A lower bound worked in full for HBSe, (4e, 4o)

The model geometry is linear, with these bond lengths in Å: B–Se 1.73; B–H 1.19. H is the Coulomb Hamiltonian of 4 electrons in the 4 natural orbitals of a ¹A₁ CASSCF/def2-SVP solution, with 18 inner orbitals (11 a₁, 1 a₂, 3 b₁, 3 b₂) kept full.

Orbitals (C2v labels; main atomic weights):
1 (b₁), 2 (b₂): π(B–Se); Se 4p 74%, B 2p 26%
3 (b₁), 4 (b₂): π*(B–Se); B 2p 70%, Se 4p 26%

With E_pq = Σ_σ a†_pσ a_qσ, and leaving out the constant energy of the nuclei and inner orbitals, H = Σ h_pq E_pq + ½ Σ (pq|rs)(E_pq E_rs − δ_qr E_ps). The integrals below, rounded to whole millihartrees (mEh), define this finite model, whose lower bounds say nothing about the continuum. Those not related to them by permutation symmetry are zero.
h₁₁ = −1423, h₂₂ = −1423, h₃₃ = −1108, h₄₄ = −1108, h₁₃ = −76, h₂₄ = 76
(11|11) = 379, (22|22) = 379, (33|33) = 393, (44|44) = 393, (11|22) = 343, (11|33) = 351, (11|44) = 325, (22|33) = 325, (22|44) = 351, (33|44) = 359
(12|12) = 18, (13|13) = 88, (14|14) = 9, (23|23) = 9, (24|24) = 88, (34|34) = 17
(11|13) = 29, (11|24) = −21, (12|14) = −4, (12|23) = 4, (12|34) = −13, (13|22) = 21, (13|24) = −69, (13|33) = −30, (13|44) = −26, (14|23) = −9, (14|34) = −2, (22|24) = −29, (23|34) = 2, (24|33) = 26, (24|44) = 30

Enclose its lowest singlet energy E by a trial state and a certificate short enough to check.

Energy bounds are rounded outwards (lower ones down, upper ones up), and floors on eigenvalues and the certificate's constant are rounded down. Gaps come from the printed energies.

The determinant Φ with occupations |2200⟩ has E₀ = 2h₁₁ + 2h₂₂ + (11|11) + (22|22) + 4(11|22) − 2(12|12) = −3598. These orthogonal functions have its spin:
E₃₁E₄₂Φ, with squared norm 4 and coupling to Φ 4(13|24) − 2(14|23) = −258
E₃₁²Φ/2, with coupling to Φ (13|13) = 88, lies −2h₁₁ + 2h₃₃ − (11|11) + (33|33) − 4(11|22) + 4(22|33) + 2(12|12) − 2(23|23) = 590 above it
E₄₂²Φ/2, with coupling to Φ (24|24) = 88
E₃₁²E₄₂²Φ/4, with coupling to Φ 0
On Φ and these, H − E₀ has the lower triangle [0; −258, 2958; 88, −250, 590; 88, −250, 0, 590; 0, −258, 88, 88, 1354]. The coefficients 1, 0.07, −0.12, −0.12, 0.03 give E ≤ −3598 − 39.606/1.0493 ≤ −3635.74. Full CI, which is numerically exact, gives E ≤ −3638.517, so the correlation energy E₀ − E is 40.517 mEh.

On 4 electrons, H is a sum over pairs of K = (h + h′)/3 + v, where h and h′ act on the pair's two electrons and v is their repulsion. A singlet has on average 3 singlet and 3 triplet pairs. Each costs at least K's lowest eigenvalue for its spin (the D condition). The normalized pair 11 has 2×(−1423)/3 + 379 = −569.7, and 12 has (−1423 − 1423)/3 + 343 ± 18. Here are K's blocks, as rounded lower triangles, each with a floor on its eigenvalues that was proved by exact elimination.
Singlet 11, 13, 22, 24, 33, 44: [−569.7; 5.2, −404.7; 18.0, 5.7, −569.7; −5.7, −22.0, −5.2, −404.7; 88.0, −78.3, 9.0, 2.8, −345.7; 9.0, −2.8, 88.0, 78.3, 17.0, −345.7] ≥ −615.6
Singlet 12, 14, 23, 34: [−587.7; 0.3, −509.7; −0.3, −82.0, −509.7; −78.0, −53.3, 53.3, −362.7] ≥ −615.0
Triplet 12, 14, 23, 34: [−623.7; 8.3, −527.7; 8.3, 56.0, −527.7; −60.0, −49.3, −49.3, −396.7] ≥ −638.8
Triplet 13, 24: [−580.7; −4.0, −580.7] ≥ −584.7
So E ≥ −3×615.6 − 3×638.8 = −3763.2, a gap of 308% of the correlation energy.

Holes give the Q condition. The full shell has the Fock elements F₁₁ = −1423 + 379 + 2×343 − 18 + 2×351 − 88 + 2×325 − 9 = 879, F₂₂ = −1423 + 379 + 2×343 − 18 + 2×325 − 9 + 2×351 − 88 = 879, F₃₃ = −1108 + 393 + 2×351 − 88 + 2×325 − 9 + 2×359 − 17 = 1241, F₄₄ = −1108 + 393 + 2×325 − 9 + 2×351 − 88 + 2×359 − 17 = 1241, F₁₃ = −89 and F₂₄ = 89, and the energy tr(h + F) = −822. Its 4 holes have −F for h and the same repulsion, and form 3 singlet and 3 triplet pairs.
Singlet 11, 13, 22, 24, 33, 44: [−207.0; 83.0, −267.7; 18.0, 5.7, −207.0; −5.7, −22.0, −83.0, −267.7; 88.0, −0.5, 9.0, 2.8, −434.3; 9.0, −2.8, 88.0, 0.5, 17.0, −434.3] ≥ −478.8
Singlet 12, 14, 23, 34: [−225.0; −54.7, −372.7; 54.7, −82.0, −372.7; −78.0, 1.7, −1.7, −451.3] ≥ −478.2
Triplet 12, 14, 23, 34: [−261.0; −46.7, −390.7; −46.7, 56.0, −390.7; −60.0, 5.7, 5.7, −485.3] ≥ −500.9
Triplet 13, 24: [−443.7; −4.0, −443.7] ≥ −447.7
So E ≥ −822 − 3×478.8 − 3×500.9 = −3761.1, a gap of 303%.

Subtracting squares first does better. Let γ_pq = ⟨E_pq⟩ and Γ_pq,rs = Σ_στ ⟨a†_pσ a†_qτ a_sτ a_rσ⟩ = Γ_qp,sr = Γ_rs,pq in a real state, so that ⟨H⟩ = Σ h_pq γ_pq + ½ Σ (pr|qs) Γ_pq,rs. ‖B‖² is ⟨B†B⟩ summed over any spin components, and P†_pq = a†_p↑a†_q↓ + a†_q↑a†_p↓ (one term if p = q).
s₁ = ‖E₁₃ − 0.75E₂₄ − 0.28E₄₂ + 0.26E₃₁‖² = 0.0676γ₁₁ + 0.0784γ₂₂ + γ₃₃ + 0.5625γ₄₄ + 1.0676Γ₁₃,₃₁ + 0.6409Γ₂₄,₄₂ + 0.52Γ₁₁,₃₃ − 0.95Γ₁₂,₃₄ − 1.6456Γ₁₄,₃₂ + 0.42Γ₂₂,₄₄
s₂ = ‖P†₂₂ + 0.49P†₁₁ + 0.17P†₄₄ + 0.11P†₃₃‖² = 1.2811 − 0.2401γ₁₁ − γ₂₂ − 0.0121γ₃₃ − 0.0289γ₄₄ + 0.12005Γ₁₁,₁₁ + 0.5Γ₂₂,₂₂ + 0.00605Γ₃₃,₃₃ + 0.01445Γ₄₄,₄₄ + 0.49Γ₁₁,₂₂ + 0.0539Γ₁₁,₃₃ + 0.0833Γ₁₁,₄₄ + 0.11Γ₂₂,₃₃ + 0.17Γ₂₂,₄₄ + 0.0187Γ₃₃,₄₄
s₃ = ‖P†₁₂ + 0.45P†₂₃ − 0.13P†₁₄ − 0.09P†₃₄‖² = 2.455 − 1.0169γ₁₁ − 1.2025γ₂₂ − 0.2106γ₃₃ − 0.025γ₄₄ − 0.9234γ₁₃ + 0.341γ₂₄ + Γ₁₂,₁₂ + Γ₁₂,₂₁ + 0.0169Γ₁₄,₁₄ + 0.0169Γ₁₄,₄₁ + 0.2025Γ₂₃,₂₃ + 0.2025Γ₂₃,₃₂ + 0.0081Γ₃₄,₃₄ + 0.0081Γ₃₄,₄₃ − 0.26Γ₁₂,₁₄ + 0.9Γ₁₂,₂₃ + 0.9Γ₁₂,₃₂ − 0.18Γ₁₂,₃₄ − 0.26Γ₁₂,₄₁ − 0.18Γ₁₂,₄₃ − 0.117Γ₁₄,₂₃ − 0.117Γ₁₄,₃₂ + 0.0234Γ₁₄,₃₄ + 0.0234Γ₁₄,₄₃ − 0.081Γ₂₃,₃₄ − 0.081Γ₂₃,₄₃
s₄ = ‖P†₁₁ + 0.34P†₁₃ + 0.14P†₃₃ − 0.06P†₂₄‖² = 1.258 − 1.1156γ₁₁ − 0.0036γ₂₂ − 0.1352γ₃₃ − 0.0036γ₄₄ − 0.7752γ₁₃ + 0.5Γ₁₁,₁₁ + 0.1156Γ₁₃,₁₃ + 0.1156Γ₁₃,₃₁ + 0.0036Γ₂₄,₂₄ + 0.0036Γ₂₄,₄₂ + 0.0098Γ₃₃,₃₃ + 0.68Γ₁₁,₁₃ − 0.12Γ₁₁,₂₄ + 0.14Γ₁₁,₃₃ − 0.0408Γ₁₃,₂₄ + 0.0952Γ₁₃,₃₃ − 0.0408Γ₁₃,₄₂ − 0.0168Γ₂₄,₃₃
s₅ = ‖E₂₄ + 0.43E₃₃ + 0.16E₄₂ − 0.16E₃₁‖² = 0.0256γ₁₁ + 0.0256γ₂₂ + 0.1849γ₃₃ + γ₄₄ − 0.1376γ₁₃ + 0.0256Γ₁₃,₃₁ + 1.0256Γ₂₄,₄₂ + 0.1849Γ₃₃,₃₃ − 0.32Γ₁₂,₃₄ − 0.1376Γ₁₃,₃₃ − 0.0512Γ₁₄,₃₂ + 0.32Γ₂₂,₄₄ + 0.9976Γ₂₃,₄₃
s₆ = ‖E₂₃ − 0.46E₂₁ + 0.12E₁₂‖² = 0.2116γ₁₁ + 0.0144γ₂₂ + γ₃₃ − 0.92γ₁₃ + 0.226Γ₁₂,₂₁ + Γ₂₃,₃₂ − 0.1104Γ₁₁,₂₂ − 0.92Γ₁₂,₂₃ + 0.24Γ₁₃,₂₂
s₇ = ‖P†₂₂ − 0.18P†₂₄ + 0.12P†₄₄‖² = 1.0792 − 1.0324γ₂₂ − 0.0468γ₄₄ + 0.4032γ₂₄ + 0.5Γ₂₂,₂₂ + 0.0324Γ₂₄,₂₄ + 0.0324Γ₂₄,₄₂ + 0.0072Γ₄₄,₄₄ − 0.36Γ₂₂,₂₄ + 0.12Γ₂₂,₄₄ − 0.0432Γ₂₄,₄₄
s₈ = ‖E₁₄ + 0.5E₃₄ − 0.32E₂₃‖² = 0.1024γ₃₃ + 1.25γ₄₄ + Γ₁₄,₄₁ + 0.1024Γ₂₃,₃₂ + 0.25Γ₃₄,₄₃ − 0.64Γ₁₃,₄₂ + Γ₁₄,₄₃ − 0.32Γ₂₄,₃₃
s₉ = ‖E₁₃ − 0.17E₄₂ + 0.15E₃₁ + 0.06E₂₂‖² = 0.0225γ₁₁ + 0.0325γ₂₂ + γ₃₃ + 1.0225Γ₁₃,₃₁ + 0.0036Γ₂₂,₂₂ + 0.0289Γ₂₄,₄₂ + 0.3Γ₁₁,₃₃ + 0.138Γ₁₂,₃₂ − 0.34Γ₁₂,₃₄ − 0.051Γ₁₄,₃₂ − 0.0204Γ₂₂,₂₄

In ⟨H⟩ − 84.8s₁ − 44s₂ − 49s₃ − 107s₄ − 74s₅ − 40.1s₆ − 87.5s₇ − 43s₈ − 44s₉, these coefficients change:
constant: −1.2811×44 − 2.455×49 − 1.258×107 − 1.0792×87.5 ≥ −405.7
γ₁₁: −1423 − 0.0676×84.8 + 0.2401×44 + 1.0169×49 + 1.1156×107 − 0.0256×74 − 0.2116×40.1 − 0.0225×44 ≈ −1260.34
γ₂₂: −1423 − 0.0784×84.8 + 44 + 1.2025×49 + 0.0036×107 − 0.0256×74 − 0.0144×40.1 + 1.0324×87.5 − 0.0325×44 ≈ −1239.91
γ₃₃: −1108 − 84.8 + 0.0121×44 + 0.2106×49 + 0.1352×107 − 0.1849×74 − 40.1 − 0.1024×43 − 44 ≈ −1269.67
γ₄₄: −1108 − 0.5625×84.8 + 0.0289×44 + 0.025×49 + 0.0036×107 − 74 + 0.0468×87.5 − 1.25×43 ≈ −1276.47
γ₁₃: −152 + 0.9234×49 + 0.7752×107 + 0.1376×74 + 0.92×40.1 ≈ 23.27
γ₂₄: 152 − 0.341×49 − 0.4032×87.5 ≈ 100.01
Γ₁₁,₁₁: 189.5 − 0.12005×44 − 0.5×107 ≈ 130.72
Γ₁₂,₁₂: 343 − 49 = 294
Γ₁₂,₂₁: 18 − 49 − 0.226×40.1 ≈ −40.06
Γ₁₃,₁₃: 351 − 0.1156×107 ≈ 338.63
Γ₁₃,₃₁: 88 − 1.0676×84.8 − 0.1156×107 − 0.0256×74 − 1.0225×44 ≈ −61.79
Γ₁₄,₁₄: 325 − 0.0169×49 ≈ 324.17
Γ₁₄,₄₁: 9 − 0.0169×49 − 43 ≈ −34.83
Γ₂₂,₂₂: 189.5 − 0.5×44 − 0.5×87.5 − 0.0036×44 ≈ 123.59
Γ₂₃,₂₃: 325 − 0.2025×49 ≈ 315.08
Γ₂₃,₃₂: 9 − 0.2025×49 − 40.1 − 0.1024×43 ≈ −45.43
Γ₂₄,₂₄: 351 − 0.0036×107 − 0.0324×87.5 ≈ 347.78
Γ₂₄,₄₂: 88 − 0.6409×84.8 − 0.0036×107 − 1.0256×74 − 0.0324×87.5 − 0.0289×44 ≈ −46.73
Γ₃₃,₃₃: 196.5 − 0.00605×44 − 0.0098×107 − 0.1849×74 ≈ 181.5
Γ₃₄,₃₄: 359 − 0.0081×49 ≈ 358.6
Γ₃₄,₄₃: 17 − 0.0081×49 − 0.25×43 ≈ 5.85
Γ₄₄,₄₄: 196.5 − 0.01445×44 − 0.0072×87.5 ≈ 195.23
Γ₁₁,₁₃: 58 − 0.68×107 = −14.76
Γ₁₁,₂₂: 18 − 0.49×44 + 0.1104×40.1 ≈ 0.87
Γ₁₁,₂₄: −8 + 0.12×107 = 4.84
Γ₁₁,₃₃: 88 − 0.52×84.8 − 0.0539×44 − 0.14×107 − 0.3×44 ≈ 13.35
Γ₁₁,₄₄: 9 − 0.0833×44 ≈ 5.33
Γ₁₂,₁₄: −42 + 0.26×49 = −29.26
Γ₁₂,₂₃: 8 − 0.9×49 + 0.92×40.1 ≈ 0.79
Γ₁₂,₃₂: 42 − 0.9×49 − 0.138×44 ≈ −8.17
Γ₁₂,₃₄: −138 + 0.95×84.8 + 0.18×49 + 0.32×74 + 0.34×44 = −9.98
Γ₁₂,₄₁: −8 + 0.26×49 = 4.74
Γ₁₂,₄₃: −18 + 0.18×49 = −9.18
Γ₁₃,₂₂: 8 − 0.24×40.1 ≈ −1.62
Γ₁₃,₂₄: −26 + 0.0408×107 ≈ −21.63
Γ₁₃,₃₃: −60 − 0.0952×107 + 0.1376×74 ≈ −60
Γ₁₃,₄₂: −18 + 0.0408×107 + 0.64×43 ≈ 13.89
Γ₁₄,₂₃: −26 + 0.117×49 ≈ −20.27
Γ₁₄,₃₂: −138 + 1.6456×84.8 + 0.117×49 + 0.0512×74 + 0.051×44 ≈ 13.31
Γ₁₄,₃₄: −52 − 0.0234×49 ≈ −53.15
Γ₁₄,₄₃: −4 − 0.0234×49 − 43 ≈ −48.15
Γ₂₂,₂₄: −58 + 0.36×87.5 + 0.0204×44 ≈ −25.6
Γ₂₂,₃₃: 9 − 0.11×44 = 4.16
Γ₂₂,₄₄: 88 − 0.42×84.8 − 0.17×44 − 0.32×74 − 0.12×87.5 ≈ 10.72
Γ₂₃,₃₄: 4 + 0.081×49 ≈ 7.97
Γ₂₃,₄₃: 52 + 0.081×49 − 0.9976×74 ≈ −17.85
Γ₂₄,₃₃: 4 + 0.0168×107 + 0.32×43 ≈ 19.56
Γ₂₄,₄₄: 60 + 0.0432×87.5 = 63.78
Γ₃₃,₄₄: 17 − 0.0187×44 ≈ 16.18
Sharing each, unrounded, among its equal moments gives new integrals, and a new K.
Singlet 11, 13, 22, 24, 33, 44: [−578.79; −4.95, −566.49; 0.87, −1.15, −579.42; 3.42, −3.87, 5.47, −537.75; 13.35, −36.95, 4.16, 13.83, −483.44; 5.33, −2.83, 10.72, 68.67, 16.18, −460.51] ≥ −580.73
Singlet 12, 14, 23, 34: [−579.48; 4.41, −556.26; 0.19, −3.48, −566.87; −9.58, −46.77, 11.73, −484.26] ≥ −580.74
Triplet 12, 14, 23, 34: [−499.35; −0.33, −486.60; 0.60, −16.79, −476.02; −0.40, 1.38, −3.76, −495.96] ≥ −499.42
Triplet 13, 24: [−442.92; −17.76, −444.28] ≥ −461.38
So E ≥ −405.7 − 3×580.74 − 3×499.42 = −3646.18, a gap of 19%, and with the short trial state −3646.18 ≤ E ≤ −3635.74.

What each square buys, with the weights optimized afresh each time:
square | E ≥ with those up to it | E ≥ with all but it
s₁ | −3703.4 | −3707.8
s₂ | −3686.2 | −3679.6
s₃ | −3679.4 | −3686.1
s₄ | −3662.6 | −3674.2
s₅ | −3660.4 | −3661.7
s₆ | −3658.5 | −3659.6
s₇ | −3655.0 | −3658.2
s₈ | −3651.4 | −3654.4
s₉ | −3646.1 | −3651.4

A semidefinite program over all squares of aa, a†a† and a†a (DQG) certifies −3639.710 (a gap of 2.9%, in 0.07 s). Adding T1 and T2′, the sums of two squares of cubic operators whose three-electron terms cancel, gives −3638.802 (a gap of 0.70%, in 0.1 s).